The transverse-field Ising model on an 11-site fragment of the simple cubic lattice, at Γ = 1

With Pauli matrices on 11 sites, H = C − Γ Σ Xᵢ and C = Σ J ZᵢZⱼ over 15 bonds:
J = 1 on 1–3, 1–6, 2–3, 2–8, 3–4, 3–9, 4–10, 5–6, 5–8, 6–7, 6–9, 7–10, 8–9, 9–10, 9–11
Bound the lowest energy E₀.

Bounds are rounded outwards (lower ones down, upper ones up), and the values g(b) are rounded down before they are summed. Errors come from the printed bounds.

C is least, −15, in 2 configurations, such as {1,2,4,5,7,9} down. So −15 − 11×1 = −26 ≤ E₀ ≤ −15. Give each site half of its bonds' energy, of size at most ½Σ|J|. Xᵢ anticommutes with that, so E₀ ≥ −√(1² + 0.5²) − 5×√(1² + 1²) − 2×√(1² + 1.5²) − 2×√(1² + 2²) − √(1² + 2.5²) ≥ −18.960.

No off-diagonal element is positive, so E₀ ≥ min Hψ/ψ over configurations, for any ψ > 0 (Barta). Take ψ = r^(C/2) with r = 0.684. If flipping site i raises C by 2bᵢ, then Hψ/ψ = Σ g(bᵢ) with g(b) = −b/2 − 0.684ᵇ, which is at least −2.65 at b = 5, −2.219 at 4, −1.821 at 3, −1.468 at 2, −1.184 at 1, −1 at 0, −0.962 at −1, −1.138 at −2, −1.625 at −3, −2.569 at −4, −4.18 at −5. The worst configuration at each value of C:
C | configurations | down spins of the worst | Hψ/ψ
−15 | 2 | {1,2,4,5,7,9} | g(5) + 2g(4) + 2g(3) + 5g(2) + g(1) ≥ −19.254
−13 | 2 | {3,6,8,10} | 2g(4) + 3g(3) + 5g(2) + g(−1) ≥ −18.203
−11 | 10 | {1,2,4,5,9} | g(5) + g(4) + g(3) + 5g(2) + 2g(1) + g(−2) ≥ −17.536
−9 | 26 | {1,2,4,5,7,8,9} | 2g(4) + 2g(3) + 3g(2) + g(1) + 2g(0) + g(−3) ≥ −17.293
−7 | 70 | {1…5,7,9} | g(4) + 3g(3) + 2g(2) + g(1) + 3g(0) + g(−4) ≥ −17.371
−5 | 182 | {1,2,4,5,7} | 7g(2) + 2g(1) + g(−1) + g(−5) ≥ −17.786
−3 | 318 | {1…5,9} | 2g(3) + 2g(2) + 2g(1) + 3g(0) + g(−2) + g(−4) ≥ −15.653
−1 | 414 | {1,2,4,5} | 5g(2) + g(1) + g(0) + 2g(−1) + g(−2) + g(−5) ≥ −16.766
1 | 414 | {1…7,9} | 2g(3) + 2g(1) + 4g(0) + g(−2) + 2g(−4) ≥ −16.286
3 | 318 | {1,2,5} | 3g(2) + g(1) + 2g(0) + g(−1) + 2g(−2) + g(−3) + g(−5) ≥ −16.631
5 | 182 | {1…5,7,8,9,10} | g(4) + g(1) + 3g(0) + g(−1) + 2g(−2) + 2g(−3) + g(−4) ≥ −15.46
7 | 70 | {2,4} | 2g(2) + g(0) + 3g(−1) + 3g(−2) + g(−4) + g(−5) ≥ −16.985
9 | 26 | {8} | g(3) + 2g(0) + g(−1) + 3g(−2) + 2g(−3) + 2g(−4) ≥ −16.585
11 | 10 | {2} | g(2) + 2g(−1) + 5g(−2) + g(−3) + g(−4) + g(−5) ≥ −17.456
13 | 2 | {1…10} | g(1) + 5g(−2) + 3g(−3) + 2g(−4) ≥ −16.887
15 | 2 | {} | g(−1) + 5g(−2) + 2g(−3) + 2g(−4) + g(−5) ≥ −19.22
So Barta's bound is E₀ ≥ −19.254.

The eigenvector certifies −17.35606 ≤ E₀ ≤ −17.35605. It has mean X ≈ 0.42, and weight ≈ 0.56 on the 2 minima of C. Optimized Barta and Rayleigh bounds, with sizes counted after symmetry, and errors from that upper end relative to the 2.35605 that it gains below −15:
  log ψ ∝ C (1 parameter): −19.248 (80%) and −16.959 (17%)
  a weight per bond (6 parameters): −18.811 (62%) and −17.016 (14%)
  + ZᵢZⱼ at distance 2 (16 parameters, 0.2 s): −17.693 (14%) and −17.243 (4.8%)
  + all ZᵢZⱼ (22 parameters): −17.592 (10%) and −17.280 (3.2%)
  + any function of each bᵢ (28 parameters, 0.2 s): −17.436 (3.4%) and −17.333 (0.98%)
Minimizing ⟨H⟩ subject only to ⟨O†O⟩ ≥ 0 needs no enumeration. It gives −17.630 (12%; 72 moments) with O spanned by 1 and single Paulis, −17.630 (12%; 132 moments) with bond ZZ too and −17.378 (0.93%; 676 moments, 0.7 s) with all bond strings.

The two simple lower bounds at other fields, each retuned:
Γ | anticommutation ≥ | r | Barta ≥ | E₀ ≤
0.25 | −15.30 | 0.485 | −15.51 | −15.15
3 | −36.68 | 0.8532 | −36.75 | −34.35
10 | −111.19 | 0.9515 | −111.21 | −110.37